Cutting a C₁₁H₁₁ radical with one heptagon into fragments: lower bounds in the Hubbard model

The molecule is C₁₁H₁₁, with the SMILES [CH2]C1=CC(=C)C(C=C)=CC=C1. Its 11 carbons, numbered in that order, have one π orbital each, and the 11 bonds are 1–2–3–4–5, 6–7–8, 9–10–11, 2–11, 4–6 and 6–9. The Hamiltonian is H = −t Σ hᵢⱼ + U Σ nᵢ↑nᵢ↓, where hᵢⱼ = Σσ (c†ᵢσ cⱼσ + h.c.) hops along a bond. Here t = 1 and U = 3, so energies are in units of t.

We bound E₀, the lowest energy of this finite lattice model with 11 π electrons, using interacting pieces of at most seven atoms.

Bounds are rounded outwards (lower ones down, upper ones up), unless marked “about”. Gaps and percentages come from the printed numbers.

From above, the best determinant found gives −6.136 and a Lanczos vector of spin 1/2 over 213,444 determinants gives E₀ ≤ −7.286, with a hopping energy of −11.4. For a lower bound, put xᵢ = nᵢ − 1 and qᵢ = xᵢ²/2. Since Σxᵢ = 0, the on-site terms equal 3Σqᵢ, and any multiple μΣxᵢ can be subtracted. If H is cut into pieces, E₀ is at least the sum of their lowest eigenvalues, each taken over all electron numbers N and spins S (Anderson's bound).

Start with the stars (an atom and its neighbours). A piece that lies inside a larger one is dropped. Each term is shared equally among those of the eight pieces that contain it. Here μ = 0. Like pieces share a row.

piece | how many | N, S | energy ≥
−h₁₂ − (1/2)(h₂₃ + h₂,₁₁) + 3q₁ + q₂ + q₃ + q₁₁ | 1 | 4, 1 | −1.6035
−(1/2)(h₂₃ + h₃₄) + q₂ + q₃ + q₄ | 3 | 3, 1/2 | −0.9101
−(1/2)(h₃₄ + h₄₆) − h₄₅ + q₃ + q₄ + 3q₅ + (3/4)q₆ | 1 | 4, 1 | −1.6183
−(1/2)(h₄₆ + h₆₇ + h₆₉) + q₄ + q₉ + (3/4)q₆ + (3/2)q₇ | 1 | 4, 1 | −1.1777
−(1/2)h₆₇ − h₇₈ + (3/4)q₆ + (3/2)q₇ + 3q₈ | 1 | 3, 1/2 | −1.3509
−(1/2)(h₆₉ + h₉,₁₀) + (3/4)q₆ + q₉ + q₁₀ | 1 | 3, 1/2 | −0.9389

So E₀ ≥ −1.6035 − 3×0.9101 − 1.6183 − 1.1777 − 1.3509 − 0.9389 = −9.4196. The pieces' ground states disagree: ⟨h₃₄⟩ is 0.79 in {3, 4, 5, 6} but 1.30 in {2, 3, 4} (the trial state has 0.94), and ⟨q₆⟩ is 0.056 in {6, 7, 8} but 0.191 in {4, 6, 7, 9} (the trial state has 0.149). Moving a little of a term to the piece where it contributes the higher energy raises the sum.

The next table tunes the shares, then adds a free-electron piece that spans the whole graph (its minimum is −Σ|one-electron levels|), and then lets overlapping pieces trade terms Sᵢ·Sⱼ, xᵢxⱼ and longer hops that cancel in the sum. Each entry has its own tuned μ. A linking piece is a bond that those rings miss, with its neighbours if that makes at most six.

pieces | how many | atoms in each | equal | tuned | free piece | trades | gap/hopping energy | seconds
bonds | 11 | 2 | −15.328 | −15.247 | −11.196 | −11.196 | 34% | 1.9
stars | 8 | 3–4 | −9.420 | −8.367 | −8.367 | −8.301 | 8.9% | 2.1
connected triples | 14 | 3 | −10.425 | −9.542 | −9.274 | −9.195 | 17% | 3.8
heptagons with linking pieces | 4 | 4–7 | −8.503 | −7.841 | −7.841 | −7.760 | 4.2% | 69
connected sets of four | 19 | 4 | −10.446 | −8.262 | −8.262 | −7.990 | 6.2% | 11
bonds with all their neighbours | 8 | 4–6 | −9.403 | −8.049 | −8.049 | −7.756 | 4.1% | 11

For the bonds with all their neighbours, the three steps remove 64%, 0% and 14% of the equal shares' gap. Without the free piece, the tuned bonds do worse than simply dropping U, which gives about −13.31.

Here is a whole certificate on the heptagons with linking pieces, with the shares from the column “tuned” rounded. Here μ = 0.1. A piece's slack is its mean in the trial state less its bound.

piece | copies | N, S | energy ≥ | slack
−h₁₂ − 0.6h₂₃ − 0.5h₂,₁₁ + 3q₁ + 2.8q₂ + 0.2q₃ − 0.1q₁₁ − 0.1x₁ | 1 | 5, 1/2 | −1.530 | 0.100
−0.4(h₂₃ + h₃₄) − 0.5h₂,₁₁ − 0.3h₄₆ − 0.6h₆₉ − (h₉,₁₀ + h₁₀,₁₁) + 0.2(q₂ + q₄) + 2.6q₃ + 0.7q₆ + 2.7q₉ + 3q₁₀ + 3.1q₁₁ − 0.1(x₂ + x₃ + x₄ + x₆ + x₉ + x₁₀ + x₁₁) | 1 | 7, 1/2 | −2.912 | 0.264
−0.6h₃₄ − h₄₅ − 0.4h₄₆ + 0.2q₃ + 2.8q₄ + 3q₅ − 0.1q₆ − 0.1x₅ | 1 | 5, 1/2 | −1.462 | 0.103
−0.3h₄₆ − (h₆₇ + h₇₈) − 0.4h₆₉ + 2.4q₆ + 3(q₇ + q₈) + 0.3q₉ − 0.1(x₇ + x₈) | 1 | 5, 1/2 | −1.980 | 0.130

So E₀ ≥ −1.530 − 2.912 − 1.462 − 1.980 = −7.884. The slacks add up to 0.597, which is this certificate's gap up to rounding, and 44% of that lies in the piece on {2, 3, 4, 6, 9, 10, 11}. The best entry in the table of all the cuts gives −7.756 ≤ E₀ ≤ −7.286.